Ground-state bootstrap of a circuit of four Josephson junctions on three islands

Superconducting islands 1, 2 and 3 and the ground, 0, are joined by the junctions 1–0 (area 0.5, two pairs at a time), 1–2, 1–3 and 3–0 (two pairs at a time). A junction of the default area, 1, has capacitance C and Josephson energy 3, in units of e²/2C. A further capacitance C joins each of 1–2 and 2–3. H = 4nᵀc⁻¹n + V, where c is the capacitance matrix in units of C, nⱼ = −i ∂/∂φⱼ counts Cooper pairs, with no cut-off, and
  V = −1.5 cos 2φ₁ − 3 cos(φ₁ − φ₃) − 3 cos(φ₁ − φ₂) − 3 cos 2φ₃.
Bound the ground energy E₀ on both sides.

Bounds are rounded outwards (lower ones down, upper ones up). Gaps and growth factors come from the printed numbers.

Here c = [3.5, −2, −1; −2, 3, −1; −1, −1, 3], so the charging energy is (32n₁² + 56n₁n₂ + 40n₁n₃ + 38n₂² + 44n₂n₃ + 26n₃²)/9. The ground state is invariant under (φ₁, φ₂, φ₃) → (−φ₁, −φ₂, −φ₃) and (φ₁, φ₂, φ₃) → (φ₁ + π, φ₂ + π, φ₃ + π). For an angle θ, write i[H, θ] = 2κm with [θ, m] = i, and V′ = i[m, V]. The stationarity of m sin tθ is the recursion 2κt⟨m cos tθ m⟩ = ⟨V′ sin tθ⟩ − ½κt³⟨cos tθ⟩. For instance, at t = 1:
  θ = 2φ₁: κ = 128/9, m = 0.5n₁ + 0.4375n₂ + 0.3125n₃, V′ = 1.5 sin 2φ₁ + 0.5625 sin(φ₁ − φ₃) + 0.1875 sin(φ₁ − φ₂) + 1.875 sin 2φ₃
    ⟨m cos θ m⟩ = (216 − 2048⟨cos 2φ₁⟩ + 27⟨cos(φ₁ + φ₂)⟩ + 81⟨cos(φ₁ + φ₃)⟩ − 216⟨cos 4φ₁⟩ − 81⟨cos(3φ₁ − φ₃)⟩ − 27⟨cos(3φ₁ − φ₂)⟩ − 270⟨cos(2φ₁ + 2φ₃)⟩ + 270⟨cos(2φ₁ − 2φ₃)⟩)/8192
  θ = φ₁ − φ₃: κ = 2, m = (2n₁ + n₂ − n₃)/3, V′ = 2 sin 2φ₁ + 3 sin(φ₁ − φ₃) + sin(φ₁ − φ₂) − 2 sin 2φ₃
    ⟨m cos θ m⟩ = 0.375 + 0.5⟨cos(φ₁ + φ₃)⟩ − 0.25⟨cos(φ₁ − φ₃)⟩ + 0.125⟨cos(φ₂ − φ₃)⟩ − 0.25⟨cos(3φ₁ − φ₃)⟩ − 0.375⟨cos(2φ₁ − 2φ₃)⟩ − 0.125⟨cos(2φ₁ − φ₂ − φ₃)⟩ − 0.25⟨cos(φ₁ − 3φ₃)⟩

For a real periodic F, H is the local energy ε = (H exp F)/exp F plus a positive form in the operators ∂ⱼ − ∂ⱼF. Take
  F = 0.1 cos 2φ₁ + 0.6 cos(φ₁ − φ₃) + 0.7 cos(φ₁ − φ₂) + 0.2 cos 2φ₃
  ∂₁F = −0.2 sin 2φ₁ − 0.6 sin(φ₁ − φ₃) − 0.7 sin(φ₁ − φ₂)
  ∂₂F = 0.7 sin(φ₁ − φ₂)
  ∂₃F = 0.6 sin(φ₁ − φ₃) − 0.4 sin 2φ₃
  ε = (−939 − 70 cos 2φ₁ − 56 cos(φ₁ + φ₂) − 288 cos(φ₁ + φ₃) − 1620 cos(φ₁ − φ₃) − 1720 cos(φ₁ − φ₂) − 252 cos(φ₂ − φ₃) − 620 cos 2φ₃ + 64 cos 4φ₁ + 144 cos(3φ₁ − φ₃) + 56 cos(3φ₁ − φ₂) + 160 cos(2φ₁ + 2φ₃) + 164 cos(2φ₁ − 2φ₃) + 252 cos(2φ₁ − φ₂ − φ₃) + 343 cos(2φ₁ − 2φ₂) + 144 cos(φ₁ − 3φ₃) − 56 cos(φ₁ − φ₂ + 2φ₃) + 56 cos(φ₁ − φ₂ − 2φ₃) + 208 cos 4φ₃)/900
A sum of squares proves ε ≥ −4.9, so E₀ ≥ −4.9.

At level L, an operator O combines products of up to L of V's exponentials, and of up to L − 1 with one nⱼ. Every state has ⟨O†O⟩ ≥ 0, and the ground state is stationary and has ⟨O†[H, O]⟩ ≥ 0 too. The least and greatest ⟨H⟩ that they allow bound E₀, by exactly checked semidefinite duals. The gap is from the lower bound to the best trial energy, relative to the energy gained from V, −E₀ ≈ 3.63.

L | operators | lower, from ⟨O†O⟩ alone | lower | upper | gap | seconds
1 | 12 | −4.32 | −3.96 | none | 0.090 | 0.1
2 | 64 | −3.672 | −3.6430 | 0.21 | 0.0026 | 7

Trial states give E₀ ≤ −1.09 (a product state) and E₀ ≤ −3.6336 (all |nⱼ| ≤ 9). With constraints left out at level 2:

restriction | lower | distance from the best trial energy grows by
no product of two exponentials | −3.696 | ×6.6
no new operator uses 2φ₁ | −3.655 | ×2.3
no new operator uses φ₁ − φ₃ | −3.669 | ×3.8
no new operator uses φ₁ − φ₂ | −3.77 | ×15
no new operator uses 2φ₃ | −3.690 | ×6.0

The constraints bound other means too. The last two columns are uncertified.

mean of | certified at level 2, with ⟨H⟩ ≤ the trial energy | an optimum of ⟨O†O⟩ ≥ 0 at level 1 | product state
cos 2φ₁ | [0.182, 0.200] | 0.26 | 0.28
cos(φ₁ − φ₂) | [0.736, 0.756] | 0.75 | 0.27
cos(φ₁ − φ₃) | [0.723, 0.748] | 0.77 | 0.48
cos 2φ₃ | [0.271, 0.303] | 0.40 | 0.37
n₁² | [0.702, 0.745] | 0.61 | 0.31
n₁n₂ | [−0.378, −0.344] | −0.27 | 0 within 10⁻⁴
n₃² | [0.509, 0.563] | 0.51 | 0.41

Second-order perturbation theory gives −5.61, which is provably too low. The harmonic approximation min V + ½Σω, with min V ≈ −10.5 and ω ≈ 2.74, 5.46, 9.80, gives −1.5, which is provably too high.